The monomer–dimer gas on a three-dimensional net with coordination 4 and 5

The infinite net has sites A, B and C in each cell (r₁,r₂,r₃). The bonds are A–B, A–B(1,0,−1), A–C, A–C(0,0,−1), B–C, B–C(0,−1,0), B–C(−1,−1,0) and their translates, where a bare letter means cell 0. Dimers cover bonds, no two sharing a site, with activity z = 2. Bound the pressure p = lim (ln Z)/N per site.

Bounds are rounded outwards (lower ones down, upper ones up). Gaps and percentages come from the printed numbers.

By Heilmann–Lieb the matching polynomial's roots are real, with squares x ≤ 4(5 − 1) = 16. So p is the mean of g(x) = ½ ln(1 + 2x), whose derivatives alternate in sign. By Godsil, ⟨xᵏ⟩ counts closed walks of length 2k on the tree of self-avoiding paths.

From A, the paths of 1, 2, … steps number 4, 16, 58, 206, 740, and the closed walks of 2, 4, … steps 4, 4² + 4×4 = 32, 4³ + 2×4×16 + 4×4² + 58 = 314, then 3396 and 38886.
From B or C, the paths of 1, 2, … steps number 5, 18, 64, 232, 827, and the closed walks of 2, 4, … steps 5, 5² + 2×3 + 3×4 = 43, 5³ + 2×5×18 + 2×3² + 3×4² + 64 = 435, then 4777 and 55169.
With one ring of 3 bonds per cell, the mean first departs from that on the tree of all non-reversing paths at k = 3: 1190/3 − 6×1/3 = 1184/3.

For k = 0, 1, …, the moments mₖ = ⟨xᵏ⟩ begin 1, 14/3, 118/3, 1184/3, 12950/3, 149224/3, 1781044/3, 21803488/3. The means of (16 − x)xᵏ begin 34/3, 106/3, 704/3, 1998, 57976/3, 202180.

A Gauss, Radau or Lobatto rule replaces the spectrum by a few weighted nodes with the same moments up to order K, fixing none, one or both ends of x's range as nodes. The others are the roots of a polynomial that is orthogonal under the weight which vanishes at those ends. The rule integrates a Hermite interpolant of g, whose remainder has one sign, so rules with a node at 0 give lower bounds and the others upper bounds.
K = 1: Lobatto gives (17/24) g(0) + (7/24) g(16), so p ≥ 0.509.
   Gauss gives g(14/3), so p ≤ 1.168.
K = 2: Radau gives (79/177) g(0) + (98/177) g(59/7), so p ≥ 0.797.
   Radau gives (578/657) g(53/17) + (79/657) g(16) ≈ 0.871 + 0.210, so p ≤ 1.081.
K = 3: Lobatto gives 0.3758 g(0) + 0.5685 g(352/53) + (221/3968) g(16) ≈ 0 + 0.756 + 0.097, so p ≥ 0.853.
   Gauss, from the roots of 79x² − 950x + 1326, gives 0.6529 g(1.612) + 0.3471 g(10.41) ≈ 0.4703 + 0.5350, so p ≤ 1.006.
K = 4: Radau, from the roots of 663x² − 10397x + 31561, gives 0.28895 g(0) + 0.47748 g(4.116) + 0.23357 g(11.57) ≈ 0 + 0.5306 + 0.3718, so p ≥ 0.902.
   Radau, from the roots of 3175x² − 32293x + 34937, gives 0.57956 g(1.2308) + 0.3929 g(8.940) + 0.02755 g(16) ≈ 0.3598 + 0.5772 + 0.0482, so p ≤ 0.986.
K = 5: Lobatto, from the roots of 34937x² − 481420x + 1221767, gives 0.2576 g(0) + 0.44574 g(3.3544) + 0.28263 g(10.425) + 0.01406 g(16) ≈ 0 + 0.4552 + 0.4358 + 0.0246, so p ≥ 0.915.
   Gauss, from the roots of 27359x³ − 528090x² + 2493523x − 1662586, gives 0.4715 g(0.7951) + 0.3630 g(6.220) + 0.1655 g(12.29) ≈ 0.2244 + 0.4716 + 0.2683, so p ≤ 0.965.
K = 6: Radau, from the roots of 831293x³ − 19032597x² + 122602694x − 192697671, gives 0.2132 g(0) + 0.3801 g(2.327) + 0.2842 g(7.807) + 0.1225 g(12.76) ≈ 0 + 0.329 + 0.399 + 0.201, so p ≥ 0.929.
   Radau, from the roots of 7552603x³ − 131478955x² + 542872554x − 301576729, gives 0.4309 g(0.6557) + 0.3528 g(5.332) + 0.2090 g(11.42) + 0.007257 g(16) ≈ 0.181 + 0.433 + 0.331 + 0.013, so p ≤ 0.958.

Gaps are relative to the last row's midpoint, p ≈ 0.943, and some odd K are skipped.
K | p ≥ | p ≤ | gap/p
6 | 0.929 | 0.958 | 3.1%
7 | 0.933 | 0.951 | 1.9%
8 | 0.937 | 0.949 | 1.3%
10 | 0.9410 | 0.9453 | 0.46%
12 | 0.9422 | 0.9440 | 0.19%
13 | 0.9424 | 0.9436 | 0.13%
These rules and 13 exact moments took 2 s. The Mayer series begins 14/3 − 118/3 + 4736/9 − 25900/3 ≈ −8142, with growing terms. Over a range of z, K = 8 gives:
z | p ≥ | p ≤
1/2 | 0.49579 | 0.49619
1 | 0.7013 | 0.7041
2 | 0.937 | 0.949
4 | 1.196 | 1.226
8 | 1.468 | 1.529
20 | 1.839 | 1.957

The covered share of the sites is ρ = ⟨zx/(1 + zx)⟩. Its derivatives in x alternate too, and the rules without the top node are Padé approximants. These are the first few.
ρ ≤ 14z/(3 + 14z) ≤ 0.9033
ρ ≥ 98z/(21 + 177z) ≥ 0.5226
ρ ≤ (1106z + 3978z²)/(237 + 2850z + 3978z²) ≤ 0.8296
ρ ≥ (9282z + 67324z²)/(1989 + 31191z + 94683z²) ≥ 0.6496
ρ ≤ (383026z + 4164898z² + 4987758z³)/(82077 + 1584270z + 7480569z² + 4987758z³) ≤ 0.7846
K = 13 gives 0.7333 ≤ ρ ≤ 0.7391. The Bethe approximation, which ignores rings, gives p ≈ 0.9454, and that lies 0.19% of p above the upper bound.